Densest packings on the triangular lattice that avoid given separations

The infinite triangular lattice consists of the integer points (x, y), with metric R² = x² + xy + y². Each site has an occupation n = 0 or 1. Pairs fall into symmetry classes, and no two particles may form a pair of an excluded class.

class | R² | example | pairs per site
1 | 1 | (0,0) to (1,0) | 3
5 | 9 | (0,0) to (3,0) | 3
6 | 12 | (0,0) to (2,2) | 3
7 | 13 | (0,0) to (3,1) | 6
9 | 19 | (0,0) to (3,2) | 6

Bound the greatest density θ of this hard-core gas, over all configurations, when the excluded classes are {1, 5}, {1, 5, 6}, {1, 5, 6, 7} or {1, 5, 6, 7, 9}.

An inequality that holds in every state of a small cluster can be averaged over all the cluster's symmetry images. That makes it a linear constraint on θ = ⟨n⟩ in any configuration, periodic or not. Below, a, b, c, … are the values on a cluster's sites, in order, and brackets give the classes of their pairs.

Excluding {1, 5}.
On the pair a (0,0), b (1,0) [excluded], ⟨(1−a)(1−b)⟩ = 1 − 2θ ≥ 0. Hence θ ≤ 1/2.
On the equilateral triangle a (0,0), b (1,0), c (0,1) [all pairs excluded], only one particle fits, so 1 − 3θ ≥ 0. Hence θ ≤ 1/3.
On a (−1,−1), b (0,−1), c (1,−1), d (2,−1), e (3,−1), f (−1,0), g (0,0), k (1,0), l (2,0), m (3,0), o (−1,1), p (0,1), r (1,1), s (2,1), t (−1,2), u (0,2), v (1,2), w (−1,3), β (0,3), add these lines, whose means follow the arrows:
  −(e + s + v + w) − 2a − 3(b + c + d + f + o + t) − 4(l + r + u) − 6(g + k + p) → −54θ
  2(bo + cf) + dm + tβ − (bk + fp) − 2(mr + rβ) → 0, in a further class 2, with R² = 3
  al + au − (eβ + mw) → 0, in a further class 7, with R² = 13
  2(ae + aw) − (bβ + fm) − 2ew → 0, in a further class 8, with R² = 16
Over 810 allowed states the least sum is −14, so 7 − 27θ ≥ 0. Hence θ ≤ 7/27.
With particles only at (0,0), (2,0), (4,0), (5,1), (0,2), (2,2), (1,4), with periods (3,3), (−3,6) (27-site 3√3×3√3 cell), θ = 7/27 is attained.

Excluding {1, 5, 6}.
On a (2,−1), b (3,−1), c (0,0), d (1,0), e (2,0), f (3,0), g (−1,1), k (0,1), l (1,1), m (2,1), o (−1,2), p (0,2), r (1,2), s (2,2), t (0,3), u (1,3), add:
  2l − (d + m + p) − 2(a + c + f + o + s + t) → −13θ
  2(af + co + st) + ac + fs + ot − (al + cl + ek + er + fl + kr + lo + ls + lt) → 0, in class 2
  ap + cm + ds + dt + fp + mo − (ag + bc + bs + fu + gt + ou) → 0, in a further class 4, with R² = 7
Over 244 allowed states the least sum is −3, so 3 − 13θ ≥ 0. Hence θ ≤ 3/13.
With particles only where 3x − y ≡ 0, 2, 7 mod 13 (13-site √13×√13 cell), θ = 3/13 is attained.

Excluding {1, 5, 6, 7}.
On a (0,−1), b (1,−1), c (2,−1), d (3,−1), e (−1,0), f (0,0), g (2,0), k (3,0), l (−1,1), m (2,1), o (1,2), p (2,2), r (0,3), s (1,3), add:
  2g − (k + p) − 2(a + e) − 3(f + l + m + o) → −16θ
  3al + pr − 2(bg + go) → 0, in class 2
  ko − ac → 0, in a further class 3, with R² = 4
  3(fm + fo + lo) − (ce + ks) − 2(dp + gr) − 3gs → 0, in class 4
  ek − ar → 0, in class 8
Over 87 allowed states the least sum is −3, so 3 − 16θ ≥ 0. Hence θ ≤ 3/16.
With particles only at (0,0), (2,1), (3,2), with periods (4,0), (0,4) (16-site 4×4 cell), θ = 3/16 is attained.

Excluding {1, 5, 6, 7, 9}.
On a (5,−2), b (0,0), c (1,0), d (−1,1), e (0,1), f (3,2), g (2,3), k (3,3), l (−2,5), add:
  −(b + c + e + f + g + k + l) → −7θ
  bk − ad → 0, in a further class 12, with R² = 27
Over 16 allowed states the least sum is −1, so 1 − 7θ ≥ 0. Hence θ ≤ 1/7.
With particles only where 2x − y ≡ 0 mod 7 (7-site √7×√7 cell), θ = 1/7 is attained.

excluded classes | sites in the largest cluster that the bound uses | upper bound | packing's density | gap relative to that density
{1, 5} | 19 | 7/27 | 7/27 | 0
{1, 5, 6} | 16 | 3/13 | 3/13 | 0
{1, 5, 6, 7} | 14 | 3/16 | 3/16 | 0
{1, 5, 6, 7, 9} | 9 | 1/7 | 1/7 | 0